Handy–Bessis bounds for the well 0.1x⁶ − 0.1x⁴ + 2x²

A particle on the whole line has H = p² + V, with V = 0.1x⁶ − 0.1x⁴ + 2x² and ħ = 2m = 1. Bound the lowest level, E₀.

Bounds, including derived ones, are rounded outwards (lower ones down, upper ones up). Widths come from the printed numbers.

The lowest state has no node, so μₜ = ∫xᵗψ dx are the moments of a positive measure. For a test function h, (H − E)h = R with
  R = −h″ + (0.1x⁶ − 0.1x⁴ + 2x² − E)h.
At E = E₀, ∫Rψ dx = 0. Taking h = xᵗ for even t gives
  0.1μₜ₊₆ − 0.1μₜ₊₄ + 2μₜ₊₂ − Eμₜ − t(t − 1)μₜ₋₂ = 0
With μ₀ = 1, in terms of E, μ₂ and μ₄,
  μ₆ = 10E − 20μ₂ + μ₄
  μ₈ = 20 + 10E − 20μ₂ + 10Eμ₂ − 19μ₄
  μ₁₀ = 20 − 190E + 500μ₂ + 10Eμ₂ − 39μ₄ + 10Eμ₄
  μ₁₂ = −380 − 390E + 100E² + 900μ₂ − 390Eμ₂ + 641μ₄ + 20Eμ₄
  μ₁₄ = −780 + 9210E + 200E² − 20300μ₂ − 790Eμ₂ + 100E²μ₂ + 1981μ₄ − 370Eμ₄

Their Hankel matrix must be positive. For instance,
  μ₂μ₆ − μ₄² = 10Eμ₂ − 20μ₂² + μ₂μ₄ − μ₄² ≥ 0
  μ₄μ₈ − μ₆² = −100E² + 400Eμ₂ + 20μ₄ − 10Eμ₄ − 400μ₂² + 20μ₂μ₄ + 10Eμ₂μ₄ − 20μ₄² ≥ 0
Where that fails, some h has R > 0, which the integral above forbids at E₀. At E = 0.8,
  h = x⁴ − 6x² + 14
  h″ = 12x² − 12
  R = 0.1x¹⁰ − 0.7x⁸ + 4x⁶ − 14.2x⁴ + 20.8x² + 0.8
R is positive, with minimum 0.80 at x = 0. As h > 0 too, the local energy E + R/h exceeds E, and E₀ > 0.8 (Barta).
At E = 1.8,
  h = x⁶ − 10x⁴ + 40x² − 54
  h″ = 30x⁴ − 120x² + 80
  R = 0.1x¹² − 1.1x¹⁰ + 7x⁸ − 31.2x⁶ + 73.4x⁴ − 60x² + 17.2
R is positive, with minimum 1.7 at x ≈ ±0.777. Here h changes sign at x ≈ ±1.61. Kept only where h < 0, so that hR < 0, the test function is a trial state of energy below E, so E₀ < 1.8.
The table has the best bounds found as more moments are used, each with an exactly checked h. Diagonalization guides the search for E. The interval's width is relative to the first excitation energy, E₁ − E₀ ≈ 2.99.

moments up to | largest parity block | E₀ | width | seconds
x⁶ | 2 | ≥ −0.1 | — | 0.02
x⁸ | 3 | ≥ −0.1 | — | 0.03
x¹⁰ | 3 | ≥ 0.97 | — | 0.03
x¹² | 4 | [0.97, 1.70] | 0.24 | 0.03
x¹⁴ | 4 | [1.36, 1.70] | 0.11 | 0.02
x¹⁶ | 5 | [1.36, 1.463] | 0.034 | 0.02
x²⁰ | 6 | [1.426, 1.4391] | 0.0044 | 0.03
x²⁴ | 7 | [1.4351, 1.43627] | 3.9×10⁻⁴ | 0.04
x²⁸ | 8 | [1.43593, 1.436035] | 3.5×10⁻⁵ | 0.05
x³² | 9 | [1.436000, 1.4360114] | 3.8×10⁻⁶ | 0.05
x⁴⁰ | 11 | [1.43600879, 1.43600886] | 2.3×10⁻⁸ | 0.1

Any positive factor may multiply both the measure and the test function, which changes the recursion. With moments up to x¹⁶, and factors scaled to the diagonalized state's size:

factor | E₀ | width
exp(−0.3x²) | [1.426, 1.4388] | 0.0043
exp(−0.8x²) | [1.43587, 1.4376] | 5.8×10⁻⁴
exp(−2x²) | [1.35, 1.474] | 0.041
exp(−0.16x⁴) | ≤ 1.59 | —
exp(−0.4x⁴) | ≤ 1.50 | —
exp(−x⁴) | ≤ 1.65 | —

With the factor exp(−0.8x²),
  R = −h″ + 3.2xh′ + (0.1x⁶ − 0.1x⁴ − 0.56x² + 1.6 − E)h
  0.1μₜ₊₆ − 0.1μₜ₊₄ − 0.56μₜ₊₂ + [1.6(2t + 1) − E]μₜ − t(t − 1)μₜ₋₂ = 0
At E = 1.4,
  h = x² + 10.6
  h′ = 2x
  h″ = 2
  R = 0.1x⁸ + 0.96x⁶ − 1.62x⁴ + 0.664x² + 0.12
R is positive, with minimum 0.12 at x = 0. Also h > 0, so E₀ > 1.4.
At E = 1.5,
  h = x⁴ − 2.5x² − 34
  h′ = 4x³ − 5x
  h″ = 12x² − 5
  R = 0.1x¹⁰ − 0.35x⁸ − 3.71x⁶ + 17.7x⁴ − 9.21x² + 1.6
R is positive, with minimum 0.32 at x ≈ ±0.536. Here h changes sign at x ≈ ±2.69, so E₀ < 1.5.

moments up to | E₀ with this factor | width | seconds
x⁶ | ≥ 0.8 | — | 0.02
x⁸ | [1.411, 1.84] | 0.14 | 0.03
x¹⁰ | [1.411, 1.49] | 0.026 | 0.03
x¹² | [1.413, 1.4376] | 0.0082 | 0.03
x¹⁴ | [1.4329, 1.4376] | 0.0016 | 0.04
x¹⁶ | [1.43587, 1.4376] | 5.8×10⁻⁴ | 0.04
x²⁰ | [1.43587, 1.436020] | 5.0×10⁻⁵ | 0.04
x²⁴ | [1.4360077, 1.436020] | 4.1×10⁻⁶ | 0.05
x²⁸ | [1.4360079, 1.43600899] | 3.6×10⁻⁷ | 0.06
x³² | [1.43600882, 1.43600892] | 3.3×10⁻⁸ | 0.08

Together, these bounds put E₀ in [1.43600882, 1.43600886].

Perturbation theory about the oscillator 2.56x², whose lowest state is exp(−0.8x²), multiplies that state by 1 + h₁ + h₂ + …, with
  h₁ = (19479x² − 1080x⁴ − 1280x⁶)/245760
  h₂ = (1371419955x² + 1237332564x⁴ − 198173760x⁶ − 122223360x⁸ + 25804800x¹⁰ + 6553600x¹²)/483183820800
Its partial sums, of the terms as rounded, compare with the best bounds on E₀ as follows.

order | energy term | sum | (sum − nearer bound)/(E₁ − E₀)
0 and 1 | 59043/40960 ≈ 1.441479 | 1.441479 | 0.0018
2 | ≈ −0.005677 | 1.435802 | −6.9×10⁻⁵
3 | ≈ 0.000713 | 1.436515 | 1.7×10⁻⁴
4 | ≈ −0.001466 | 1.435049 | −3.2×10⁻⁴
5 | ≈ 0.003560 | 1.438609 | 8.7×10⁻⁴
6 | ≈ −0.012218 | 1.426391 | −0.0032

Let E* be the lowest level for odd states. With test functions x exp(−0.8x²) h,
  R = −h″ + (3.2x − 2x⁻¹)h′ + (0.1x⁶ − 0.1x⁴ − 0.56x² + 4.8 − E)h
  0.1μₜ₊₆ − 0.1μₜ₊₄ − 0.56μₜ₊₂ + [1.6(2t + 3) − E]μₜ − t(t + 1)μₜ₋₂ = 0
  μ₆ = −48 + 10E + 5.6μ₂ + μ₄
  μ₈ = 12 + 10E − 106.4μ₂ + 10Eμ₂ + 6.6μ₄
  μ₁₀ = −256.8 + 66E + 124.96μ₂ + 10Eμ₂ − 163.8μ₄ + 10Eμ₄
At E = 4.3,
  h = x⁶ − 50x⁴ + 700x² + 9000
  h′ = 6x⁵ − 200x³ + 1400x
  h″ = 30x⁴ − 600x² + 1400
  R = 0.1x¹² − 5.1x¹⁰ + 74.44x⁸ + 877.7x⁶ − 1999x⁴ + 790x² + 300
R is positive, with minimum 19 at x ≈ ±1.06. Also h > 0, so E* > 4.3.
At E = 4.54,
  h = x⁴ − 2.6x² − 30
  h′ = 4x³ − 5.2x
  h″ = 12x² − 5.2
  R = 0.1x¹⁰ − 0.36x⁸ − 3.3x⁶ + 17.516x⁴ − 20.516x² + 7.8
R is positive, with minimum 0.78 at x ≈ ±0.874. Here h changes sign at x ≈ ±2.63, so E* < 4.54.
Moments up to x³² put E* in [4.43033683, 4.43033735], and E* − E₀ in [2.99432797, 2.99432853].